OHe⁹⁺ at a bond length of 3, lowest π state: a moment bootstrap for the energy, and which identities to add

An electron moves around two fixed nuclei on the z axis: A, of charge 8, at z = −1.5, and B, of charge 2, at z = 1.5. Its distances are a from A and b from B. E is the lowest level with angular momentum 1 about the z axis. In atomic units, without the constant Coulomb energy between A and B,
  H = −∇²/2 + V, with V = −8/a − 2/b.
A large variational calculation gives E ≈ −8.66062 (computed), and the continuum for this symmetry starts at 0. The task is to prove a lower bound without a basis set.

The configurations are |a − b| ≤ 3 ≤ a + b. Let c = (a² + b² − 9)/(2ab), the cosine of the angle between the directions to A and B. The lowest state is unique and has no nodes beyond those that its symmetry forces, so it is χ times a function of a and b, where χ = x + iy. As ∇²χ = 0, ∇²(χf) = χΔf, where Δf = ∇²f + 2∇χ·∇f/χ. Then
  |∇a|² = 1, |∇b|² = 1, ∇a·∇b = c, Δa = 4/a, Δb = 4/b.

Let ψ be the lowest state, ⟨X⟩ the mean of X with weight |ψ|², and g = ∇ ln(ψ/χ). For any function f, ⟨f(H − E)⟩ = 0, which after integrating by parts reads
  ⟨f|g|²/2 + f(V − E) − Δf/4⟩ = 0.
For any vector field Y, integrating by parts gives
  ⟨Y·g + div Y/2⟩ = 0,
where div includes the weight |χ|², so that div(h∇v) = ∇h·∇v + hΔv. Here Y and ∇f must stay bounded near the charges, have no jumps, and grow at most like a power, so that no boundary term is left. The bootstrap keeps a few of these identities, forgets that they come from a wave function, and allows any probability distribution of the configuration and of g that satisfies them. The bound is the lowest energy of any allowed distribution. An identity that this distribution already satisfies can't improve it alone. One that it violates may not either, if other distributions tie with it. To prove a bound, add the identities with multipliers, so that f and Y become sums. Completing the square in g gives
  ⟨f(V − E) − Δf/4 + div Y/2 − |Y|²/(2f)⟩ ≤ 0, provided that f ≥ 0.
So if the function in these brackets is nowhere negative with E₀ in place of E, then (E − E₀)⟨f⟩ ≥ 0, and E ≥ E₀. “Proved” means that this was verified rigorously for all configurations by Bernstein subdivision. Proved bounds are rounded down, and the gaps and their percentages come from the bounds and E as printed. Limits are for ε → 0⁺, and a vanishing probability can still add to a mean that is large there. The distributions are rounded, so they meet even the kept identities only to within about 3% of their terms.

Each round scans a list of 21 simple identities for single additions, taking each f with its matching Y. It also looks for groups, by adding all the identities up to some degree and, if they gain, dropping the least useful in turn. It sets aside additions that gain too little, are numerically doubtful, or would bring more than 6 new identities or 17 in all. Of the rest it keeps the one with the largest estimate of ln(old gap/new gap)/(n + 1), even if another has a better bound. Here n is the number of identities added, and the gap is to the computed E. Any other additions shown are picked afterwards, and only if their bounds are worse and don't nearly tie. The tests on the distributions also come afterwards, and play no part in the choice.

Start with (1), (2) and (3):
  (1) f = 1: ⟨|g|²⟩/2 − 8⟨1/a⟩ − 2⟨1/b⟩ − E = 0.
  (2) Y = ∇a: ⟨∇a·g⟩ + 2⟨1/a⟩ = 0.
  (3) Y = ∇b: ⟨∇b·g⟩ + 2⟨1/b⟩ = 0.
With f = 1 and Y = 4∇a + ∇b, E ≥ −12.5 is proved, which leaves a gap of 3.8 to the computed E.
The allowed distribution with the lowest energy is about this one (computed), which no wave function has:
  probability 1 at a = 0.5, b = 3.5 (on the axis, on the side of A), with g = −4∇a − ∇b
  probability 2.2ε at a = 3 + ε, b = ε (at B), with g = −4∇a − ∇b
  probability 0.5ε at a = ε, b = 3 + ε (at A), with g = −4∇a − ∇b

Round 1. Some of the candidate identities, tested on this distribution with E = −12.5:
  (4) f = ab: ⟨ab|g|²⟩/2 − ⟨a/b⟩ − ⟨b/a⟩ − 2⟨a⟩ − 8⟨b⟩ − ⟨c⟩/2 − E⟨ab⟩ = 0.
    Here the left side is 21.9 − 6.7 − 8.5 − 1.0 − 28.0 − 0.5 + 21.9 ≈ −0.9.
  (5) Y = ab∇a: ⟨ab∇a·g⟩ + 5⟨b⟩/2 + ⟨ac⟩/2 = 0.
    Here the left side is −8.75 + 8.75 + 0.25 ≈ 0.25.
  (6) Y = ab∇b: ⟨ab∇b·g⟩ + 5⟨a⟩/2 + ⟨bc⟩/2 = 0.
    Here the left side is −8.75 + 1.25 + 1.75 ≈ −5.75.
  (7) f = a: ⟨a|g|²⟩/2 − ⟨1/a⟩ − 8 − 2⟨a/b⟩ − E⟨a⟩ = 0.
    Here the left side is 6.3 − 2.5 − 8.0 − 13.5 + 6.3 ≈ −11.4.
  (8) Y = a∇a: ⟨a∇a·g⟩ + 5/2 = 0.
    Here the left side is −2.50 + 2.50 ≈ 0.00.
  (9) Y = a∇b: ⟨a∇b·g⟩ + 2⟨a/b⟩ + ⟨c⟩/2 = 0.
    Here the left side is −2.5 + 13.5 + 0.5 ≈ 11.5.
  (10) f = a²: ⟨a²|g|²⟩/2 − 5/2 − 2⟨a²/b⟩ − 8⟨a⟩ − E⟨a²⟩ = 0.
    Here the left side is 3.1 − 2.5 − 39.7 − 4.0 + 3.1 ≈ −40.0.
  (11) Y = a²∇a: ⟨a²∇a·g⟩ + 3⟨a⟩ = 0.
    Here the left side is −1.25 + 1.50 ≈ 0.25.
  (12) Y = a²∇b: ⟨a²∇b·g⟩ + 2⟨a²/b⟩ + ⟨ac⟩ = 0.
    Here the left side is −1.3 + 39.7 + 0.5 ≈ 38.9.
Adding identities to those kept so far would give (computed):
  (4), (5) and (6): no gain (meaning under about 1% of what is left to gain)
  (7), (8) and (9): E ≥ −8.98
  (10), (11) and (12): E ≥ −8.72
Keep (10), (11) and (12). Leaving one of them out would give, for example (computed):
  (10) and (11) alone: no gain
With f = 1 + 0.0025a² and Y = (4.003 − 0.11a²)∇a + (0.015 + 0.112a²)∇b, E ≥ −8.725 is proved, which leaves a gap of 0.064.
The allowed distribution with the lowest energy is about this one (computed), which no wave function has:
  probability 0.5892 at a = 0.61, b = 3.61 (on the axis, on the side of A), with g = −3.96∇a − 0.057∇b
  probability 0.41 at a = 0.4, b = 2.6 (between A and B, on the side of A), with g = −3.98∇a − 0.033∇b
  probability 0.0008 at a = 14.6, b = 14.4 (on the side of B), with g = 12.7∇a − 15.6∇b
  probability 0.044ε at a = 3 + ε, b = ε (at B), with g = −2.95∇a − ∇b

Round 2. Some of the candidate identities, tested on this distribution with E = −8.725:
  (13) Y = b∇a: ⟨b∇a·g⟩ + 2⟨b/a⟩ + ⟨c⟩/2 = 0.
    Here the left side is −12.8 + 12.3 + 0.09 ≈ −0.4.
  (14) f = b: ⟨b|g|²⟩/2 − ⟨1/b⟩ − 2 − 8⟨b/a⟩ − E⟨b⟩ = 0.
    Here the left side is 25.6 − 0.4 − 2.0 − 49.2 + 28.0 ≈ 2.0.
  (15) Y = b∇b: ⟨b∇b·g⟩ + 5/2 = 0.
    Here the left side is −4.37 + 2.50 ≈ −1.87.
Adding identities to those kept so far would give (computed):
  (13) and (14): E ≥ −8.675
  (15): E ≥ −8.713
Keep (13) and (14). Leaving one of them out would give, for example (computed):
  (13) alone: E ≥ −8.720
  (14) alone: E ≥ −8.719
With f = 1 + 2.16b + 0.0003a² and Y = (2.92 + 9b − 0.094a²)∇a + (1.324 + 0.093a²)∇b, E ≥ −8.6749 is proved, which leaves a gap of 0.014.
The allowed distribution with the lowest energy is about this one (computed), which no wave function has:
  probability 0.9939994 at a = 0.543, b = 3.022 (on the side of A), with g = −4∇a − 0.18∇b
  probability 0.003 at a = 5, b = 8 (on the axis, on the side of A), with g = −3.97∇a − 0.2∇b
  probability 0.003 at a = 2.87, b = 0.13 (between A and B, on the side of B), with g = −2.58∇a − 1.63∇b
  probability 0.0000006 at a = 300, b = 303 (on the axis, on the side of A), with g = 8.4∇a − 12.3∇b
  probability 0.17ε at a = ε, b = 3 + ε (at A), with g = −4∇a − 0.18∇b
  probability 0.012ε⁴ at a = 1/ε² + 0.5ε, b = 1/ε² + 3 − 0.5ε (far away, on the axis, on the side of A), with g = 313∇a − 310∇b

Round 3. Some of the candidate identities, tested on this distribution with E = −8.6749:
  (7) as above.
    Here the left side is 4.51 − 2.00 − 8.00 − 0.49 + 4.89 ≈ −1.09.
  (8) as above.
    Here the left side is −2.24 + 2.50 ≈ 0.26.
  (9) as above.
    Here the left side is −0.433 + 0.493 + 0.065 ≈ 0.125.
  (15) as above.
    Here the left side is −2.21 + 2.50 ≈ 0.29.
Adding identities to those kept so far would give (computed):
  (7), (8) and (9): E ≥ −8.6679
  (15): E ≥ −8.6744
Keep (7), (8) and (9). Leaving one of them out would give, for example (computed):
  (7) and (8) alone: E ≥ −8.6723
  (7) and (9) alone: E ≥ −8.6744
With f = 1 − 0.276a + 0.371b + 0.0031a² and Y = (3.8141 − 1.1a + 1.5b − 0.009a²)∇a + (0.213 + 0.09a − 0.003a²)∇b, E ≥ −8.6681 is proved, which leaves a gap of 0.0075.
The allowed distribution with the lowest energy is about this one (computed), which no wave function has:
  probability 0.554 at a = 0.7, b = 3.43 (on the side of A), with g = −3.93∇a − 0.13∇b
  probability 0.32 at a = 0.56, b = 2.56 (on the side of A), with g = −3.92∇a − 0.15∇b
  probability 0.06 at a = 0.12, b = 3.12 (on the axis, on the side of A), with g = −3.94∇a − 0.11∇b
  probability 0.056 at a = 0.55, b = 2.45 (between A and B, on the side of A), with g = −3.91∇a − 0.15∇b
  probability 0.01 at a = 3.24, b = 0.72 (on the side of B), with g = −3.05∇a − 1.17∇b
  probability 0.0027ε² at a = 1/ε + 3, b = 1/ε (far away, on the axis, on the side of B), with g = 2.9∇a + 0.968∇b

Round 4. Some of the candidate identities, tested on this distribution with E = −8.6681:
  (16) Y = b²∇a: ⟨b²∇a·g⟩ + 2⟨b²/a⟩ + ⟨bc⟩ = 0.
    Here the left side is −37.8 + 37.1 + 0.7 ≈ 0.0.
  (4) as above.
    Here the left side is 15.0 − 0.2 − 6.0 − 1.3 − 24.4 − 0.07 + 16.6 ≈ −0.4.
  (5) as above.
    Here the left side is −7.54 + 7.63 + 0.06 ≈ 0.15.
  (6) as above.
    Here the left side is −2.30 + 1.59 + 0.37 ≈ −0.34.
  (17) f = b²: ⟨b²|g|²⟩/2 − 5/2 − 8⟨b²/a⟩ − 2⟨b⟩ − E⟨b²⟩ = 0.
    Here the left side is 75 − 3 − 148 − 6 + 83 ≈ 1.
  (18) Y = b²∇b: ⟨b²∇b·g⟩ + 3⟨b⟩ = 0.
    Here the left side is −13.5 + 9.2 ≈ −4.3.
  (15) as above.
    Here the left side is −3.30 + 2.50 ≈ −0.80.
Adding identities to those kept so far would give (computed):
  (16): no gain
  (4), (5) and (6): E ≥ −8.6617
  (16), (17) and (18): E ≥ −8.6673
  (15): E ≥ −8.6677
Keep (4), (5) and (6). Leaving one of them out would give, for example (computed):
  (4) and (6) alone: E ≥ −8.6673
  (4) and (5) alone: E ≥ −8.6643
With f = 1 − 0.2647a − 0.046b − 0.01644a² + 0.0933ab and Y = (3.7858 − 1.1a − 0.11b − 0.069a² + 0.38ab)∇a + (−0.00273 + 0.107a − 0.0016a² − 0.0134ab)∇b, E ≥ −8.66174 is proved, which leaves a gap of 0.0011.
The allowed distribution with the lowest energy is about this one (computed), which no wave function has:
  probability 0.522 at a = 0.85, b = 3.21 (on the side of A), with g = −4.01∇a − 0.058∇b
  probability 0.21 at a = 0.343, b = 3.109 (on the side of A), with g = −4.01∇a − 0.023∇b
  probability 0.19 at a = 0.46, b = 2.54 (between A and B, on the side of A), with g = −3.96∇a − 0.035∇b
  probability 0.072 at a = 0.21, b = 3.21 (on the axis, on the side of A), with g = −4.02∇a − 0.012∇b
  probability 0.003 at a = 2.5, b = 0.5 (between A and B, on the side of B), with g = −3.11∇a − 0.72∇b
  probability 0.002 at a = 3.7, b = 1 (on the side of B), with g = −0.71∇a − 3.39∇b
  probability 0.001 at a = 0.71, b = 3.22 (on the side of A), with g = −4.01∇a − 0.048∇b

Round 5. Some of the candidate identities, tested on this distribution with E = −8.66174:
  (19) f = ab²: ⟨ab²|g|²⟩/2 − 5⟨a⟩/2 − ⟨b²/a⟩ − 2⟨ab⟩ − 8⟨b²⟩ − ⟨bc⟩ − E⟨ab²⟩ = 0.
    Here the left side is 48.5 − 1.6 − 18.5 − 3.9 − 75.1 − 0.6 + 52.0 ≈ 0.8.
  (20) Y = ab²∇a: ⟨ab²∇a·g⟩ + 5⟨b²⟩/2 + ⟨abc⟩ = 0.
    Here the left side is −24.1 + 23.5 + 0.4 ≈ −0.2.
  (21) Y = ab²∇b: ⟨ab²∇b·g⟩ + 3⟨ab⟩ + ⟨b²c⟩/2 = 0.
    Here the left side is −6.57 + 5.80 + 1.13 ≈ 0.36.
  (16) as above.
    Here the left side is −37.7 + 36.9 + 0.6 ≈ −0.2.
  (15) as above.
    Here the left side is −2.62 + 2.50 ≈ −0.12.
Adding identities to those kept so far would give (computed):
  (19), (20) and (21): E ≥ −8.66121
  (16): E ≥ −8.66149
  (15): E ≥ −8.66156
Keep (19), (20) and (21). Leaving one of them out would give, for example (computed):
  (19) and (20) alone: no gain
  (19) and (21) alone: E ≥ −8.66125
With f = 1 − 0.1954a − 0.04527b − 0.027217a² + 0.0754ab and Y = (3.77223 − 0.85a − 0.1b − 0.1095a² + 0.32ab − 0.0022ab²)∇a + (0.005435 + 0.106a − 0.0004a² − 0.028ab + 0.0022ab²)∇b, E ≥ −8.66123 is proved, which leaves a gap of 0.00061.

With 17 identities, the gap is 0.016% of the first one, and 0.0070% of the binding energy.